Two unequal rooms joined by two doors

The hard box 0 < x < 12, 0 < y < 6 has a thin hard wall at x = 8, open for 1 < y < 2 and 3 < y < 5. Bound the lowest levels of the continuum −∇².

Bounds, including those on the lowest level's shift, are rounded outwards (lower ones down, upper ones up). Gaps, percentages and the shift come from the printed numbers.

Without the wall, the first levels are 5π²/144 = 0.3427 and π²/18 = 0.5483. With the doors shut, the first is 25π²/576 = 0.42837. At energy E, the mode sin qy with q = mπ/6 has κ = √(q² − E), and with unit value at the wall and zero at both ends, its slope drops there by D = κ(coth 8κ + coth 4κ).

Weinstein's method lowers the levels by relaxing ψ = 0 on the wall to the single condition ∫gψ dy = 0. Take g = 1 on (0, 0.75), 5 on (0.75, 1), 8 on (2, 2.25), 5 on (2.25, 2.75), 12 on (2.75, 3), 8 on (5, 5.25) and 1 on (5.25, 6), so that G = ∫g sin qy dy = [1 + 4 cos(3q/4) − 5 cos(q) + 8 cos(2q) − 3 cos(9q/4) + 7 cos(11q/4) − 12 cos(3q) + 8 cos(5q) − 7 cos(21q/4) − cos(6q)]/q. At E = 0.416:

m | κ | D | G | G²/D ≤
1 | 0.376622i | −2.888 | 8.919 | −27.54
2 | 0.8250 | 1.652 | 2.615 | 4.14
3 | 1.4323 | 2.865 | −1.081 | 0.41
4 | 1.9926 | 3.985 | −5.461 | 7.49
5 | 2.5373 | 5.075 | 5.553 | 6.08
6 | 3.0747 | 6.149 | 3.836 | 2.40
7 | 3.608 | 7.216 | 0.734 | 0.08
8 | 4.139 | 8.278 | −1.910 | 0.45
9 | 4.668 | 9.336 | −1.814 | 0.36
10 | 5.196 | 10.39 | 1.468 | 0.21

The later terms add at most 4.29, for a total of at most −1.63. A negative total means that the constraint removes the one level below E, so λ₁ ≥ 0.416. From above, let ψ solve −∇²ψ = Eψ in each room. Across the doors it is piecewise linear, with 0 at the ends and 3 at 1.5, 6 at 3.5, 6 at 4 and 5 at 4.5. Its transform is F = [−6 sin(q) + 12 sin(3q/2) − 6 sin(2q) − 12 sin(3q) + 12 sin(7q/2) + 2 sin(4q) + 8 sin(9q/2) − 10 sin(5q)]/q². At E = 0.42:

m | κ | D | F | F²D ≤
1 | 0.381896i | −4.391 | 8.277 | −300.8
2 | 0.82257 | 1.6474 | −4.9827 | 41.0
3 | 1.431 | 2.862 | 0.671 | 1.3
4 | 1.9916 | 3.983 | 4.738 | 89.5
5 | 2.5365 | 5.0730 | −4.02285 | 82.1
6 | 3.074 | 6.148 | −1.621 | 16.2
7 | 3.6074 | 7.215 | 0.409 | 1.3
9 | 4.6676 | 9.335 | 0.435 | 1.8
10 | 5.196 | 10.39 | 0.053 | 0.1
11 | 5.723 | 11.45 | 1.483 | 25.2

The modes that the table skips have F = 0. The later terms add at most 22.4, for a total of at most −19.9. This has the sign of ∫|∇ψ|² − Eψ², so λ₁ ≤ 0.42. With several functions of each kind the sums become matrices, whose negative eigenvalues count the levels. The first row below starts afresh, with a constant g on each piece of wall and a single hat function in each door, and later rows subdivide these, most finely near the wall's tips. Levels that the first row already fixes to within 0.05% are left out.

functions g, ψ | λ₁ | λ₂ | λ₄ | λ₅ | λ₁'s gap/shift | time
3, 2 | 0.4147 to 0.4210 | 0.748 to 0.805 | 1.226 to 1.242 | 1.451 to 1.546 | 59% | 0.2 s
10, 8 | 0.4167 to 0.4185 | 0.765 to 0.781 | 1.235 to 1.239 | 1.494 to 1.513 | 17% | 0.3 s
20, 16 | 0.41737 to 0.41782 | 0.7709 to 0.7749 | 1.236 to 1.238 | 1.501 to 1.507 | 4.2% | 0.3 s
44, 36 | 0.417570 to 0.417608 | 0.7726 to 0.7730 | 1.237 to 1.238 | 1.503 to 1.505 | 0.35% | 0.6 s

The shift of λ₁ from the shut room is 0.01076 to 0.01080, and the table divides by the first. That is 13% of what removing the wall would give, with 50% of it open.